A conformal image of the disc, of degree 9 and with twofold symmetry

The region is the image of |z| < 1 under f = z + z³/3 + z⁵/10 + z⁷/14 + z⁹/36. Bound the lowest eigenvalue λ of the continuum −∇² with a hard wall.

Bounds are rounded outwards (lower ones down, upper ones up). Gaps and percentages come from the printed bounds.

Here f′ = 1 + z² + z⁴/2 + z⁶/2 + z⁸/4. As (1 − z²)f′ = 1 − z⁴/2 − z⁸/4 − z¹⁰/4 has a positive real part, f is close-to-convex and so one-to-one (Kaplan). Pulled back to the disc, with z = r exp(iθ), the problem is −∇²ψ = λ|f′|²ψ. The area is π(1 + 1/3 + 1/20 + 1/28 + 1/144) ≤ 1.42600π, so with j = 2.4048255…, Faber–Krahn gives λ ≥ j²/1.42600 ≥ 4.055. The trial state 1 − r² gives λ ≤ 1/(1/6 + 1/60 + 1/840 + 1/2016 + 1/15840) ≤ 5.403. The torsion function solves −∇²w₁ = |f′|² term by term:

source | term of w₁ | ∫source×w₁/π
1 | (1 − r²)/4 | 47/315
r⁴ | (1 − r⁶)/36 | 0.026330
r⁸/4 | (1 − r¹⁰)/400 | 0.002710
r¹²/4 | (1 − r¹⁴)/784 | 0.001478
r¹⁶/16 | (1 − r¹⁸)/5184 | 0.000233
2r² × cos 2θ | (r² − r⁴)/6 × cos 2θ | 0.017642
r⁶ × cos 2θ | (r² − r⁸)/60 × cos 2θ | 0.003639
r¹⁰/2 × cos 2θ | (r² − r¹²)/280 × cos 2θ | 0.000993
r¹⁴/4 × cos 2θ | (r² − r¹⁶)/1008 × cos 2θ | 0.000313
r⁴ × cos 4θ | (r⁴ − r⁶)/20 × cos 4θ | 0.001349
r⁸ × cos 4θ | (r⁴ − r¹⁰)/84 × cos 4θ | 0.000743
r¹²/4 × cos 4θ | (r⁴ − r¹⁴)/720 × cos 4θ | 0.000118
r⁶ × cos 6θ | (r⁶ − r⁸)/28 × cos 6θ | 0.000418
r¹⁰/2 × cos 6θ | (r⁶ − r¹²)/216 × cos 6θ | 0.000131
r⁸/2 × cos 8θ | (r⁸ − r¹⁰)/72 × cos 8θ | 0.000039

The last column adds up to m₁ ≤ 0.20535. The disc with the same torsional rigidity πm₁ has a lower level (Kohler-Jobin), so λ ≥ j²/√(8m₁) ≥ 4.5120. Iterate −∇²wₙ₊₁ = |f′|²wₙ exactly, with mₙ = ∫|f′|²wₙ/π and m₀ = area/π. Then wₙ has the energy m₂ₙ₋₁/m₂ₙ, an upper bound, and the variance m₂ₙ₋₂/m₂ₙ − (m₂ₙ₋₁/m₂ₙ)². From below, Payne–Rayner's (∫ψ)² ≥ (4π/λ)∫ψ² gives λ²ⁿ⁺¹ ≥ 4/m₂ₙ, and Temple can use λ₂ ≥ 8.11, twice Faber–Krahn's bound (Krahn–Szegő).

n | m₂ₙ₋₁ | m₂ₙ | variance | Payne–Rayner | Temple | upper | Temple's gap/upper | time so far
1 | 0.2053419 | 0.03921019 | 8.942 | 4.6725 | 2.124 | 5.237 | 59% | 5 ms
2 | 0.007744884 | 0.001541040 | 0.186 | 4.8178 | 4.965 | 5.026 | 1.2% | 30 ms
3 | 0.0003072558 | 6.130068×10⁻⁵ | 0.01615 | 4.8730 | 5.0070 | 5.0123 | 0.11% | 90 ms

The best mixtures of the first two, three and four iterates put λ in [4.981, 5.016], [5.00997, 5.01070] and [5.010649, 5.010652]. Against the last upper bound, Faber–Krahn is 19% too low, and Kohler-Jobin 10%.